Conserved strings in an Ising–XXZ model on a graph of six sites and six bonds

Each site has a spin ½ with Pauli matrices X, Y, Z, and a string is a product of these. Find the lowest eigenvalue E₀, and the next, of
  (a) H = −Z₁Z₂ − 4Z₁Z₃ − 2Z₂Z₄ − Z₃Z₅ − 2Z₄Z₅ − Z₄Z₆ + X₁X₃ + Y₁Y₃ + 2X₄X₆ + 2Y₄Y₆
  (b) H = 3Z₁Z₂ + 3Z₁Z₃ + 2Z₂Z₄ + 3Z₃Z₅ + 2Z₄Z₅ + Z₄Z₆ + 3X₄X₆ + 3Y₄Y₆ + 3X₁X₃ + 3Y₁Y₃
  (c) H = Z₁Z₂ + Z₁Z₃ + Z₂Z₄ + Z₃Z₅ + Z₄Z₅ + Z₄Z₆ + 2X₄X₆ + 2Y₄Y₆ + 2X₁X₃ + 2Y₁Y₃

Lower bounds are rounded down. Percentages come from the rounded numbers as printed.

(a) A sum Σ aP of mutually anticommuting strings squares to Σ a², so it is at least −√(Σ a²). Splitting the terms into such groups,
  −Z₁Z₂ + X₁X₃ ≥ −√(1 + 1) = −√2
  Y₁Y₃ − Z₃Z₅ ≥ −√(1 + 1) = −√2
  −2Z₂Z₄ + 2X₄X₆ ≥ −√(4 + 4) = −2√2
  −2Z₄Z₅ + 2Y₄Y₆ ≥ −√(4 + 4) = −2√2
  −4Z₁Z₃ − Z₄Z₆ ≥ −5 (term by term)
and E₀ ≥ −5 − 6√2 ≥ −13.4853.

The independent strings q₁ = Z₁Z₃, q₂ = Z₂Z₅ and q₃ = Z₄Z₆ commute with each other and with every term, so each can be set to ±1. Since Z₃Z₅ = q₁q₂·Z₁Z₂, Z₄Z₅ = q₂·Z₂Z₄, Y₁Y₃ = −q₁·X₁X₃, Y₄Y₆ = −q₃·X₄X₆, Z₁Z₃ = q₁, Z₄Z₆ = q₃,
  H = −4q₁ − q₃ + (−1 − q₁q₂)Z₁Z₂ + (1 − q₁)X₁X₃ + (−2 − 2q₂)Z₂Z₄ + (2 − 2q₃)X₄X₆.
Here Z₁Z₂ and X₁X₃ anticommute, and Z₂Z₄ and X₄X₆ anticommute, while the two groups commute. In a sector both groups and their product are traceless, so each gives a square root with either sign.

Each row is a sector. Its lowest level is the constant, if any, minus the length of each vector of coefficients.
q₁ q₂ q₃ | constant | coefficients of Z₁Z₂, X₁X₃ | coefficients of Z₂Z₄, X₄X₆ | lowest level
+ + + | −5 | (−2, 0) | (−4, 0) | −11
+ + − | −3 | (−2, 0) | (−4, 4) | −5 − 4√2 ≈ −10.657
+ − + | −5 | (0, 0) | (0, 0) | −5
+ − − | −3 | (0, 0) | (0, 4) | −7
− + + | 3 | (0, 2) | (−4, 0) | −3
− + − | 5 | (0, 2) | (−4, 4) | 3 − 4√2 ≈ −2.657
− − + | 3 | (−2, 2) | (0, 0) | 3 − 2√2 ≈ 0.172
− − − | 5 | (−2, 2) | (0, 4) | 1 − 2√2 ≈ −1.828

Each choice of the q's and of the roots' signs holds two states. So E₀ = −11, with two states. The next level is −5 − 4√2, and the gap is 6 − 4√2 ≈ 0.3431. The first bound was 23% too low.

(b) Grouping the terms,
  3Z₁Z₂ + 3X₁X₃ ≥ −√(9 + 9) = −3√2
  3Y₁Y₃ + 3Z₃Z₅ ≥ −√(9 + 9) = −3√2
  2Z₂Z₄ + 3X₄X₆ ≥ −√(4 + 9) = −√13
  2Z₄Z₅ + 3Y₄Y₆ ≥ −√(4 + 9) = −√13
  3Z₁Z₃ + Z₄Z₆ ≥ −4 (term by term)
and E₀ ≥ −4 − 6√2 − 2√13 ≥ −19.6964.

Since Z₃Z₅ = q₁q₂·Z₁Z₂, Z₄Z₅ = q₂·Z₂Z₄, Y₄Y₆ = −q₃·X₄X₆, Y₁Y₃ = −q₁·X₁X₃, Z₁Z₃ = q₁, Z₄Z₆ = q₃,
  H = 3q₁ + q₃ + (3 + 3q₁q₂)Z₁Z₂ + (3 − 3q₁)X₁X₃ + (2 + 2q₂)Z₂Z₄ + (3 − 3q₃)X₄X₆.

q₁ q₂ q₃ | constant | coefficients of Z₁Z₂, X₁X₃ | coefficients of Z₂Z₄, X₄X₆ | lowest level
+ + + | 4 | (6, 0) | (4, 0) | −6
+ + − | 2 | (6, 0) | (4, 6) | −4 − 2√13 ≈ −11.211
+ − + | 4 | (0, 0) | (0, 0) | 4
+ − − | 2 | (0, 0) | (0, 6) | −4
− + + | −2 | (0, 6) | (4, 0) | −12
− + − | −4 | (0, 6) | (4, 6) | −10 − 2√13 ≈ −17.211
− − + | −2 | (6, 6) | (0, 0) | −2 − 6√2 ≈ −10.485
− − − | −4 | (6, 6) | (0, 6) | −10 − 6√2 ≈ −18.485

Each choice of the q's and of the roots' signs holds two states. So E₀ = −10 − 6√2 ≈ −18.4853, with two states. The next level is −10 − 2√13, and the gap is 6√2 − 2√13 ≈ 1.2742. The first bound was 6.6% too low.

(c) Grouping the terms,
  Z₁Z₂ + 2X₁X₃ ≥ −√(1 + 4) = −√5
  2Y₁Y₃ + Z₃Z₅ ≥ −√(4 + 1) = −√5
  Z₂Z₄ + 2X₄X₆ ≥ −√(1 + 4) = −√5
  Z₄Z₅ + 2Y₄Y₆ ≥ −√(1 + 4) = −√5
  Z₁Z₃ + Z₄Z₆ ≥ −2 (term by term)
and E₀ ≥ −2 − 4√5 ≥ −10.9443.

As before,
  H = q₁ + q₃ + (1 + q₁q₂)Z₁Z₂ + (2 − 2q₁)X₁X₃ + (1 + q₂)Z₂Z₄ + (2 − 2q₃)X₄X₆.

q₁ q₂ q₃ | constant | coefficients of Z₁Z₂, X₁X₃ | coefficients of Z₂Z₄, X₄X₆ | lowest level
+ + + | 2 | (2, 0) | (2, 0) | −2
+ + − | 0 | (2, 0) | (2, 4) | −2 − 2√5 ≈ −6.472
+ − + | 2 | (0, 0) | (0, 0) | 2
+ − − | 0 | (0, 0) | (0, 4) | −4
− + + | 0 | (0, 4) | (2, 0) | −6
− + − | −2 | (0, 4) | (2, 4) | −6 − 2√5 ≈ −10.472
− − + | 0 | (2, 4) | (0, 0) | −2√5 ≈ −4.472
− − − | −2 | (2, 4) | (0, 4) | −6 − 2√5 ≈ −10.472

Each choice of the q's and of the roots' signs holds two states. So E₀ = −6 − 2√5 ≈ −10.4721, with four states. The next level is −2 − 2√5, and the gap is 4. The first bound was 4.5% too low.